Weighted cluster bounds for the Hubbard model on a chain with 10-rings and six sites per cell at n = 3/4

Spin-½ electrons move on an infinite one-dimensional lattice with sites A, B, C, D, E and F in each cell. Each cell's bonds, with the far end's cell offset in brackets, are of three types:
  α: A–E, B–E, A–C(1), C–B(1)
  β: C–D, E–F
  γ: D–F
Coordination numbers are 2 for A, B, D and F, and 3 for C and E.

  H = −Σ_bonds t T_ij + Σ_sites U d_i,

with T_ij = Σ_σ (c†_iσ c_jσ + h.c.), n_i = n_i↑ + n_i↓ and d_i = n_i↑ n_i↓. Here t = 1 and U = 16. There are n = 3/4 electrons per site, or 9/2 per cell, and e is the ground-state energy per site. How well do clusters of 2 to 8 sites, and stars, bound e from below?

Bounds are rounded outwards (lower ones down, upper ones up), and levels are rounded down unless marked “about”. Unless stated otherwise, gaps and percentages come from the printed numbers.

Single bonds. Sharing each site's terms equally among its bonds writes H − μ Σ n_i, with μ = 1, as a sum of two-site operators h.
  α, 4 per cell (1 = A, 2 = E): h = −T_12 + 8 d_1 + (16/3) d_2 − 0.5 n_1 − (1/3) n_2. With N = 0 to 4 electrons the lowest levels are 0, −5/12 − (1/12)√145 ≥ −1.4202, −1.4011, 65/12 − 0.25√41 ≥ 3.8158 and 35/3.
  β, 2 per cell (1 = C, 2 = D): h = −T_12 + (16/3) d_1 + 8 d_2 − (1/3) n_1 − 0.5 n_2. The levels are 0, −5/12 − (1/12)√145 ≥ −1.4202, −1.4011, 65/12 − 0.25√41 ≥ 3.8158 and 35/3.
  γ, 1 per cell (1 = D, 2 = F): h = −T_12 + 8(d_1 + d_2) − 0.5(n_1 + n_2). The levels are 0, −1.5, 3 − 2√5 ≥ −1.4722, 5.5 and 14.
A cell has ⟨Σ n_i⟩ = 4.5, so e ≥ [4 × (−1.4202) + 2 × (−1.4202) − 1.5 + 1 × 4.5]/6 = −0.9202.

Stars. Give each site its own terms, with μ = 1, and half of each of its bonds. Its neighbours then enter through a single orbital 2, with hopping ½√(Σt²).
  A and B: Σt² = 2 × 1², so h = −√0.5 T_12 + 16 d_1 − n_1, with lowest levels 0, −0.5 − 0.5√3 ≥ −1.3661, −1.6646, 6.5 − 0.5√227 ≥ −1.0333 and 14 for N = 0 to 4.
  C and E: Σt² = 3 × 1², so h = −√0.75 T_12 + 16 d_1 − n_1, with lowest levels 0, −1.5, −1.8887, 6.5 − √57 ≥ −1.0499 and 14 for N = 0 to 4.
  D and F: Σt² = 2 × 1², so h = −√0.5 T_12 + 16 d_1 − n_1, with lowest levels 0, −0.5 − 0.5√3 ≥ −1.3661, −1.6646, 6.5 − 0.5√227 ≥ −1.0333 and 14 for N = 0 to 4.
So e ≥ [2 × (−1.6646) + 2 × (−1.8887) + 2 × (−1.6646) + 1 × 4.5]/6 = −0.9893.

Upper bounds come from trial states. Uncorrelated sites, filled at random so as to minimize just the on-site terms, have energy 0. A Hartree–Fock state (local spins up to 0.40, a net spin of 0.38 per site) gives e ≤ −0.4983. Matrix-product states of bond dimension 16, 40 and 100 give e ≤ −0.5724, −0.5941 and −0.6043. A gap is the distance from a lower bound to −0.6043, relative to the energy 0.6043 gained over the uncorrelated sites.

Anderson's clusters. Averaging a ground state over the lattice's symmetries keeps its energy and gives equivalent terms equal means. The equivalent sites are A ~ B, C ~ E and D ~ F. So if a cluster operator h has the same total coefficient, for each type of term, as one cell of H − μ Σ n_i, then 6e − 4.5μ = ⟨h⟩, which is at least the lowest level λ of h over all sectors of particle number and Sᶻ. Each bound has its own best μ, and a cluster's means refer to a mixture of the lowest states of h with the right density. Several clusters (I, II, …) may share h, and then their λ add. In equal sharing, each of them counts once for every symmetric copy that it has per cell. The table gives the lower bound on e when each total is shared equally, and when the shares are optimized. Sites are named by position, so B1 is site B of cell 1.
row | sites | shape | bonds | largest sector | equal weights | optimized | gap | seconds
(a) | C0 D0 F0; A0 E0 F0 | path; path | 1β 1γ; 1α 1β | 9 | −0.8885 | −0.8431 | 40% | 0.1
(b) | C0 D0 F0; A0 E0 C1 | path; path | 1β 1γ; 2α | 9 | −0.8678 | −0.8371 | 39% | <0.1
(c) | A0 D0 E0 F0 | path | 1α 1β 1γ | 36 | −0.8501 | −0.8151 | 35% | <0.1
(d) | A0 C0 D0 E0 F0 | path | 1α 2β 1γ | 100 | −0.8648 | −0.8029 | 33% | 0.1
(e) | A0 B0 D0 E0 F0 | tree | 2α 1β 1γ | 100 | −0.7222 | −0.7112 | 18% | 0.1
(f) | A0 C0 D0 E0 F0 B1 | path | 2α 2β 1γ | 400 | −0.7784 | −0.7784 | 29% | 0.1
(g) | A0 B0 C0 D0 E0 F0 | tree | 2α 2β 1γ | 400 | −0.7807 | −0.7100 | 17% | 0.3
(h) | A0 B0 C0 D0 E0 F0 B1 | tree | 3α 2β 1γ | 1225 | −0.7312 | −0.7093 | 17% | 1
(i) | A0 B0 C0 D0 E0 F0 C1 | tree | 3α 2β 1γ | 1225 | −0.7378 | −0.6760 | 12% | 2
(j) | A0 A1 B1 C1 D1 E1 F1 B2 | tree | 4α 2β 1γ | 4900 | −0.7051 | −0.7051 | 17% | 2
(k) | A0 E0 C1 D1 E1 F1 B2 E2 | tree | 4α 2β 1γ | 4900 | −0.7260 | −0.6647 | 10% | 10
With equal weights (d), (f), (g), (h), (i) and (k) each lose to some smaller cluster. Optimized, (i) with 7 sites beats every equal-weight row.

Number the sites as listed, from 1. Row (a) has bonds β 12, γ 23 in I and α 12, β 23 in II. Its optimized weights, at μ = 1.67, round to
  h on I = −0.25 T_12 − T_23 + 0.67 d_1 + 11.57 d_2 + 9.55 d_3 − 0.22 n_1 − 0.85 n_2 − 0.68 n_3.
  h on II = −4 T_12 − 1.75 T_23 + 32 d_1 + 31.33 d_2 + 10.88 d_3 − 3.34 n_1 − 3.12 n_2 − 1.81 n_3.
With 0, 1, 2, … electrons the lowest levels are about 0.00, −1.79, −2.168, −2.168, −1.67, 7.13, 18.29 on I; 0.00, −7.50, −10.403, −10.409, −1.27, 25.17, 57.67 on II. The proved minima give e ≥ [−2.1685 − 10.4093 + 1.67 × 4.5]/6 = −0.8438. A separate certificate, not shown, has less rounded coefficients, and its own minima over all particle numbers give −0.8431.

Row (e) has bonds α 14 24, β 45, γ 35. Its optimized weights, at μ = 1, round to
  h = −4(T_14 + T_24)/2 − 2 T_45 − T_35 + 32(d_1 + d_2)/2 + 32 d_4 + 10.76 d_3 + 21.24 d_5 − 2(n_1 + n_2)/2 − 2 n_4 − 0.22 n_3 − 1.78 n_5.
The levels are about 0.00, −5.17, −7.79, −8.765, −8.767, −7.57, 3.07, 17.60, 33.18, 53.14, 84.00. The proved minimum gives e ≥ [−8.7673 + 1 × 4.5]/6 ≥ −0.7113. A separate certificate with less rounded coefficients gives −0.7112.

Row (g) has bonds α 15 25, β 34 56, γ 46. Its optimized weights, at μ = 1.14, round to
  h = −4(T_15 + T_25)/2 − 0.18 T_34 − 1.82 T_56 − T_46 + 32(d_1 + d_2)/2 + 0.73 d_3 + 31.27 d_5 + 11.96 d_4 + 20.04 d_6 − 2.28(n_1 + n_2)/2 − 0.08 n_3 − 2.2 n_5 − 0.55 n_4 − 1.73 n_6.
The levels are about 0.00, −5.19, −7.88, −9.08, −9.391, −9.388, −8.73, −7.72, 3.76, 18.12, 33.58, 52.43, 82.32. The proved minimum gives e ≥ [−9.3908 + 1.14 × 4.5]/6 ≥ −0.7102. A separate certificate with less rounded coefficients gives −0.7100.

Row (i) has bonds α 15 17 25, β 34 56, γ 46. In its certificate, at μ = 1.18, h is the sum over rows of the coefficient times the average of the operators.
operators | equal share | mean at equal shares (uncertified) | optimized coefficient, rounded
T_ij on α bonds, total −4:
  T_15 | 1/3 | 0.81 | −1.97
  T_17 | 1/3 | 0.84 | −0.71
  T_25 | 1/3 | 0.78 | −1.32
T_ij on β bonds, total −2:
  T_34 | 1/2 | 0.82 | −0.14
  T_56 | 1/2 | 0.57 | −1.86
d_i on A and B, total 32:
  d_1 | 1/2 | 0.01 | 22.28
  d_2 | 1/2 | 0.004 | 9.72
d_i on C and E, total 32:
  d_3 | 1/3 | 0.01 | 0.56
  d_5 | 1/3 | 0.02 | 27.66
  d_7 | 1/3 | 0.01 | 3.78
d_i on D and F, total 32:
  d_4 | 1/2 | 0.01 | 10.13
  d_6 | 1/2 | 0.005 | 21.87
n_i on A and B, total −2.36:
  n_1 | 1/2 | 0.73 | −1.71
  n_2 | 1/2 | 0.83 | −0.65
n_i on C and E, total −2.36:
  n_3 | 1/3 | 0.75 | −0.08
  n_5 | 1/3 | 0.65 | −2.14
  n_7 | 1/3 | 0.80 | −0.14
n_i on D and F, total −2.36:
  n_4 | 1/2 | 0.73 | −0.58
  n_6 | 1/2 | 0.75 | −1.78
The terms that leave no choice add −T_46.
The levels are about 0.00, −4.95, −7.66, −8.83, −9.23, −9.366, −9.364, −8.88, −8.08, −4.28, 4.85, 14.55, 33.92, 55.07, 81.84. The proved minimum gives e ≥ [−9.3658 + 1.18 × 4.5]/6 ≥ −0.6760. Equal weights let ⟨T_34⟩ exceed ⟨T_56⟩ by 0.25, and the optimum brings both to about 0.67.

Reweighting (i) gains 0.0618, or 46% of its gap at equal weights. By the unrounded bounds of separate runs, reweighting only d_i gives 15% of that gain, only n_i gives 13% and only T_ij gives 9%. Reweighting all but d_i gives 28%, all but n_i gives 32% and all but T_ij gives 40%.

The gap 0.0717 of (i) splits among the terms of H by the difference of their uncertified means:
term | coefficient per site | mean in the bound | in the best trial state | part of the gap
T_ij on α bonds | −2/3 | 0.69576 | 0.59634 | 0.066
T_ij on β bonds | −1/3 | 0.67188 | 0.60395 | 0.023
T_ij on γ bonds | −1/6 | 0.67330 | 0.65537 | 0.003
d_i on A and B | 16/3 | 0.00596 | 0.00460 | −0.007
d_i on C and E | 16/3 | 0.01035 | 0.00796 | −0.013
d_i on D and F | 16/3 | 0.00696 | 0.00689 | −0.0004

Result: −0.6647 ≤ e ≤ −0.6043, a gap of 10%. The lower bound comes from row (k), by a separate certificate that is not shown. The best mean-field energy found, −0.4983, is too high by 0.1060 to 0.1664.